Two unequal rooms joined by two doors

The hard box 0 < x < 15, 0 < y < 12 has a thin hard wall at x = 9, open for 0 < y < 5 and 9 < y < 11. Bound the lowest levels of the continuum −∇².

Bounds, including those on the lowest level's shift, are rounded outwards (lower ones down, upper ones up). Gaps, percentages and the shift come from the printed numbers.

Without the wall, the first levels are 41π²/3600 = 0.1124 and 89π²/3600 = 0.2440. With the doors shut, the first is 25π²/1296 = 0.190386. At energy E, the mode sin qy with q = mπ/12 has κ = √(q² − E), and with unit value at the wall and zero at both ends, its slope drops there by D = κ(coth 9κ + coth 6κ).

Weinstein's method lowers the levels by relaxing ψ = 0 on the wall to the single condition ∫gψ dy = 0. Take g = 12 on (5, 5.25), 3 on (5.25, 8.75), 3 on (8.75, 9) and 2 on (11, 11.25), so that G = ∫g sin qy dy = [12 cos(5q) − 9 cos(21q/4) − 3 cos(9q) + 2 cos(11q) − 2 cos(45q/4)]/q. At E = 0.177:

m | κ | D | G | G²/D ≤
1 | 0.3293343i | −1.9763 | 13.3730 | −90.49
2 | 0.311698 | 0.6408 | −4.1885 | 27.38
3 | 0.6632 | 1.327 | −6.822 | 35.08
4 | 0.9590 | 1.918 | 2.122 | 2.35
5 | 1.2395 | 2.479 | 1.971 | 1.57
6 | 1.5134 | 3.027 | 1.705 | 0.97
7 | 1.7836 | 3.567 | 0.145 | 0.01
8 | 2.0517 | 4.103 | −4.775 | 5.56
9 | 2.3183 | 4.637 | 1.190 | 0.31
10 | 2.584 | 5.168 | 2.285 | 1.02

The later terms add at most 9.36, for a total of at most −6.88. A negative total means that the constraint removes the one level below E, so λ₁ ≥ 0.177. From above, let ψ solve −∇²ψ = Eψ in each room. Across the doors it is piecewise linear, with 0 at the ends and 6 at 2.5, 5 at 4.5, 2 at 9.5, 1 at 10 and 1 at 10.5. Its transform is F = [29/10 sin(5q/2) + 19/2 sin(9q/2) − 10 sin(5q) − 4 sin(9q) + 6 sin(19q/2) − 2 sin(10q) + 2 sin(21q/2) − 2 sin(11q)]/q². At E = 0.18:

m | κ | D | F | F²D ≤
1 | 0.33386i | −2.578 | 13.932 | −500.3
2 | 0.30685 | 0.6320 | 14.740 | 137.4
3 | 0.66095 | 1.3224 | 11.7747 | 183.4
4 | 0.9574 | 1.915 | −0.844 | 1.4
5 | 1.2383 | 2.477 | −3.292 | 26.9
6 | 1.5124 | 3.025 | −1.826 | 10.1
7 | 1.783 | 3.566 | 0.008 | 0.1
8 | 2.051 | 4.102 | 2.586 | 27.5
9 | 2.3177 | 4.635 | −1.463 | 10.0
10 | 2.5834 | 5.167 | −1.144 | 6.8

The later terms add at most 80.4, for a total of at most −16.3. This has the sign of ∫|∇ψ|² − Eψ², so λ₁ ≤ 0.18. With several functions of each kind the sums become matrices, whose negative eigenvalues count the levels. The first row below starts afresh, with a constant g on each piece of wall and a single hat function in each door, and later rows subdivide these, most finely near the wall's tips.

functions g, ψ | λ₁ | λ₂ | λ₃ | λ₄ | λ₁'s gap/shift | time
2, 2 | 0.1749 to 0.1827 | 0.281 to 0.310 | 0.358 to 0.380 | 0.453 to 0.479 | 66% | 0.2 s
9, 8 | 0.17828 to 0.17926 | 0.2964 to 0.2995 | 0.3750 to 0.3768 | 0.4692 to 0.4722 | 8.3% | 0.2 s
18, 16 | 0.17852 to 0.17873 | 0.2971 to 0.2978 | 0.3755 to 0.3760 | 0.4698 to 0.4704 | 1.8% | 0.2 s
35, 34 | 0.178602 to 0.178627 | 0.2973 to 0.2975 | 0.3757 to 0.3758 | 0.4700 to 0.4701 | 0.21% | 0.4 s

The shift of λ₁ from the shut room is 0.01175 to 0.01179, and the table divides by the first. That is 15% of what removing the wall would give, with 58% of it open.